Borromean windows of AAABC and its parts, in Gaussian wells

Particles move in the three-dimensional continuum at zero total momentum, with H = Σkᵢpᵢ² + gΣxᵢⱼ v(rᵢⱼ), p = −i∇ and v(r) = −exp(−r²). Here k = ħ²/2m is 1 for A, 1/5 for B and 1/4 for C, and x is 0 for AA, 1 for AB, 0.73 for AC and 0 for BC. Like particles are bosons. For AAB, AAC, ABC, AAAB, AAAC, AABC and AAABC, numbered as written, bound the critical g above which H has negative spectrum. Which can be bound while none of their parts is?

Bounds are rounded outwards (lower ones down, upper ones up). The table's ratios come from the printed bounds, and are also rounded outwards.

Counting nodes at zero energy shows that p² + gv first binds at g₀ ∈ [2.684, 2.6841]. So a pair binds at g₀(kᵢ + kⱼ)/x, which is in [3.220, 3.221] for AB and [4.595, 4.597] for AC.
If the kinetic energy T is at least Σaᵢⱼpᵢⱼ², with each pᵢⱼ conjugate to rᵢⱼ, then H ≥ 0 for g ≤ g₀ min(a/x). The naive shares (kᵢ + kⱼ)/(number of bodies − 1) drop each pair's overall motion, and Hall and Post's (kᵢ + kⱼ)(mᵢ + mⱼ)/Σm do not. Better still, take a simplex with squared edges Dᵢⱼ, put (Dⱼₗ − Dᵢₗ)/2Dᵢⱼ of each spectator's pₗ into pᵢⱼ, match T whenever pᵢ = −pⱼ and the rest vanish, and tune D until a is nearly proportional to x. Shares and their equations are exact rationals, used unrounded, and decimals of a/x are rounded down. In the other direction, a trial state has negative energy above g = ⟨T⟩/⟨−Σxv⟩.

AAB. For AB, the naive a/x = 3/5 gives 1.610, and Hall and Post's 36/35 gives 2.760. Edges D₁₂ = 64 and D₁₃ = 35 give p₁₂ = (p₁ − p₂)/2 and p₁₃ = (p₁ − p₃)/2 − (29/70)p₂. Matching needs
a₁₂ + (2048/1225) a₁₃ = 2
(1/4) a₁₂ + (1234/1225) a₁₃ = 6/5
so T = (26/1805) p₁₂² + (1715/1444) (p₁₃² + p₂₃²). Now a/x ≥ 1.187, and nothing binds up to 3.185. A Gaussian with ⟨r²⟩ ≈ (5.50, 3.00) has ⟨T⟩ ≤ 1.788 and ⟨Σxv⟩ ≤ −0.3848, so its energy is negative from g = 4.647.

AAC. For AC, the naive a/x = 0.8561 gives 2.297, and Hall and Post's 1.426 gives 3.827. Edges D₁₂ = 61 and D₁₃ = 34 give p₁₂ = (p₁ − p₂)/2 and p₁₃ = (p₁ − p₃)/2 − (27/68)p₂. Matching needs
a₁₂ + (3721/2312) a₁₃ = 2
(1/4) a₁₂ + (4673/4624) a₁₃ = 5/4
so T = (29/1875) p₁₂² + (2312/1875) (p₁₃² + p₂₃²). Now a/x ≥ 1.689, and nothing binds up to 4.533. A Gaussian with ⟨r²⟩ ≈ (5.39, 3.00) has ⟨T⟩ ≤ 1.857 and ⟨Σxv⟩ ≤ −0.2809, so its energy is negative from g = 6.611.

ABC. For AB and AC, the naive a/x = (3/5, 0.8561) gives 1.610, and Hall and Post's (18/25, 0.8561) gives 1.932. Edges D₁₂ = 41, D₁₃ = 71 and D₂₃ = 59 give p₁₂ = (p₁ − p₂)/2 − (6/41)p₃, p₁₃ = (p₁ − p₃)/2 + (9/71)p₂ and p₂₃ = (p₂ − p₃)/2 + (15/59)p₁. Matching needs
a₁₂ + 0.1393 a₁₃ + 0.0604 a₂₃ ≈ 1.2
0.4178 a₁₂ + a₁₃ + 0.5689 a₂₃ ≈ 1.25
0.1251 a₁₂ + 0.3928 a₁₃ + a₂₃ ≈ 0.45
so T ≈ 1.089 p₁₂² + 0.7939 p₁₃² + 0.001909 p₂₃². Now a/x ≥ (1.089, 1.087), and nothing binds up to 2.917. A Gaussian with ⟨r²⟩ ≈ (2.66, 3.89, 3.30) has ⟨T⟩ ≤ 1.385 and ⟨Σxv⟩ ≤ −0.3236, so its energy is negative from g = 4.280.

AAAB. For AB, the naive a/x = 2/5 gives 1.073, and Hall and Post's 9/10 gives 2.415. Edges D₁₂ = 79 and D₁₄ = 43 give p₁₂ = (p₁ − p₂)/2 and p₁₄ = (p₁ − p₄)/2 − (18/43)(p₂ + p₃). Matching needs
(3/2) a₁₂ + 1.6877 a₁₄ ≈ 2
(1/2) a₁₂ + 1.0133 a₁₄ ≈ 1.2
so T ≈ 0.00192 (p₁₂² + p₁₃² + p₂₃²) + 1.183 (p₁₄² + p₂₄² + p₃₄²). Now a/x ≥ 1.183, and nothing binds up to 3.175. A Gaussian with ⟨r²⟩ ≈ (5.51, 3.00) has ⟨T⟩ ≤ 2.665 and ⟨Σxv⟩ ≤ −0.5773, so its energy is negative from g = 4.617.

AAAC. For AC, the naive a/x = 0.5707 gives 1.531, and Hall and Post's 1.223 gives 3.282. Edges D₁₂ = 65 and D₁₄ = 36 give p₁₂ = (p₁ − p₂)/2 and p₁₄ = (p₁ − p₄)/2 − (29/72)(p₂ + p₃). Matching needs
(3/2) a₁₂ + 1.6300 a₁₄ ≈ 2
(1/2) a₁₂ + 1.0189 a₁₄ ≈ 1.25
so T ≈ 0.0004056 (p₁₂² + p₁₃² + p₂₃²) + 1.227 (p₁₄² + p₂₄² + p₃₄²). Now a/x ≥ 1.680, and nothing binds up to 4.509. A Gaussian with ⟨r²⟩ ≈ (5.42, 3.00) has ⟨T⟩ ≤ 2.761 and ⟨Σxv⟩ ≤ −0.4214, so its energy is negative from g = 6.552.

AABC. For AB and AC, the naive a/x = (2/5, 0.5707) gives 1.073, and Hall and Post's (0.6545, 0.7783) gives 1.756. Edges D₁₂ = 108, D₁₃ = 64, D₁₄ = 80 and D₃₄ = 55 give p₁₂ = (p₁ − p₂)/2, p₁₃ = (p₁ − p₃)/2 − (11/32)p₂ − (25/128)p₄, p₁₄ = (p₁ − p₄)/2 − (7/40)p₂ − (9/160)p₃ and p₃₄ = (p₃ − p₄)/2 + (8/55)(p₁ + p₂). Matching needs
a₁₂ + 1.4238 a₁₃ + 0.9113 a₁₄ ≈ 2
(1/4) a₁₂ + 1.0244 a₁₃ + 0.3235 a₁₄ + 0.1257 a₃₄ ≈ 1.2
(1/4) a₁₂ + 0.5055 a₁₃ + 1.1056 a₁₄ + 0.4166 a₃₄ ≈ 1.25
0.1857 a₁₃ + 0.3938 a₁₄ + a₃₄ ≈ 0.45
so T ≈ 0.01964 p₁₂² + 0.9478 (p₁₃² + p₂₃²) + 0.6923 (p₁₄² + p₂₄²) + 0.001381 p₃₄². Now a/x ≥ (0.9478, 0.9483), and nothing binds up to 2.543. A Gaussian with ⟨r²⟩ ≈ (4.69, 2.80, 3.38, 2.33) has ⟨T⟩ ≤ 2.458 and ⟨Σxv⟩ ≤ −0.6611, so its energy is negative from g = 3.719.

AAABC. For AB and AC, the naive a/x = (3/10, 0.4280) gives 0.805, and Hall and Post's (3/5, 0.7134) gives 1.610. Edges D₁₂ = 94, D₁₄ = 55, D₁₅ = 64 and D₄₅ = 38 give p₁₂ = (p₁ − p₂)/2, p₁₄ = (p₁ − p₄)/2 − (39/110)(p₂ + p₃) − (13/55)p₅, p₁₅ = (p₁ − p₅)/2 − (15/64)(p₂ + p₃) − (17/128)p₄ and p₄₅ = (p₄ − p₅)/2 + (9/76)(p₁ + p₂ + p₃). Matching needs
(3/2) a₁₂ + 1.4605 a₁₄ + 1.0786 a₁₅ ≈ 2
(1/2) a₁₂ + 1.0423 a₁₄ + 0.4211 a₁₅ + 0.1456 a₄₅ ≈ 1.2
(1/2) a₁₂ + 0.5702 a₁₄ + 1.1411 a₁₅ + 0.3824 a₄₅ ≈ 1.25
0.2085 a₁₄ + 0.4045 a₁₅ + a₄₅ ≈ 0.45
so T ≈ 0.001074 (p₁₂² + p₁₃² + p₂₃²) + 0.8876 (p₁₄² + p₂₄² + p₃₄²) + 0.6509 (p₁₅² + p₂₅² + p₃₅²) + 0.001647 p₄₅². Now a/x ≥ (0.8875, 0.8916), and nothing binds up to 2.382. A Gaussian with ⟨r²⟩ ≈ (4.84, 2.85, 3.26, 1.94) has ⟨T⟩ ≤ 3.455 and ⟨Σxv⟩ ≤ −0.9950, so its energy is negative from g = 3.473.

Sums of correlated Gaussians (their number and time in brackets) give upper bounds. A cluster also has negative spectrum once any part of it does, which gives the better upper bound 3.221 for AAB (from AB), 4.597 for AAC (from AC), 3.221 for ABC (from AB), 3.221 for AAAB (from AB) and 4.597 for AAAC (from AC). The last column is the critical g relative to the g at which one of the cluster's pairs first binds, so it is at most 1.
cluster | critical g ≥ | ≤, small basis | ≤, large basis | ratio
AAB | 3.185 | 3.230 (8, 0.1 s) | 3.223 (32, 1.1 s) | [0.988, 1.000]
AAC | 4.533 | 4.609 (8, 0.1 s) | 4.598 (32, 0.9 s) | [0.986, 1.000]
ABC | 2.917 | 3.364 (8, 0.1 s) | 3.227 (32, 0.8 s) | [0.905, 1.000]
AAAB | 3.175 | 3.287 (6, 0.2 s) | 3.224 (28, 3.0 s) | [0.985, 1.000]
AAAC | 4.509 | 4.689 (6, 0.2 s) | 4.599 (28, 3.1 s) | [0.980, 1.000]
AABC | 2.543 | 3.081 (10, 0.3 s) | 3.061 (48, 3.6 s) | [0.789, 0.951]
AAABC | 2.382 | 2.925 (6, 0.3 s) | 2.896 (28, 4.0 s) | [0.739, 0.900]
For AAB no window below the pair's 3.220 is proved. For AAC no window below the pair's 4.595 is proved. For ABC no window below the pair's 3.220 is proved. For AAAB no window below the pair's 3.220 is proved. For AAAC no window below the pair's 4.595 is proved. AABC has negative spectrum before any pair does, but ABC is only excluded up to 2.917, so which of them binds first is undecided. AAABC has negative spectrum before any pair does, but AABC is only excluded up to 2.543, so which of them binds first is undecided.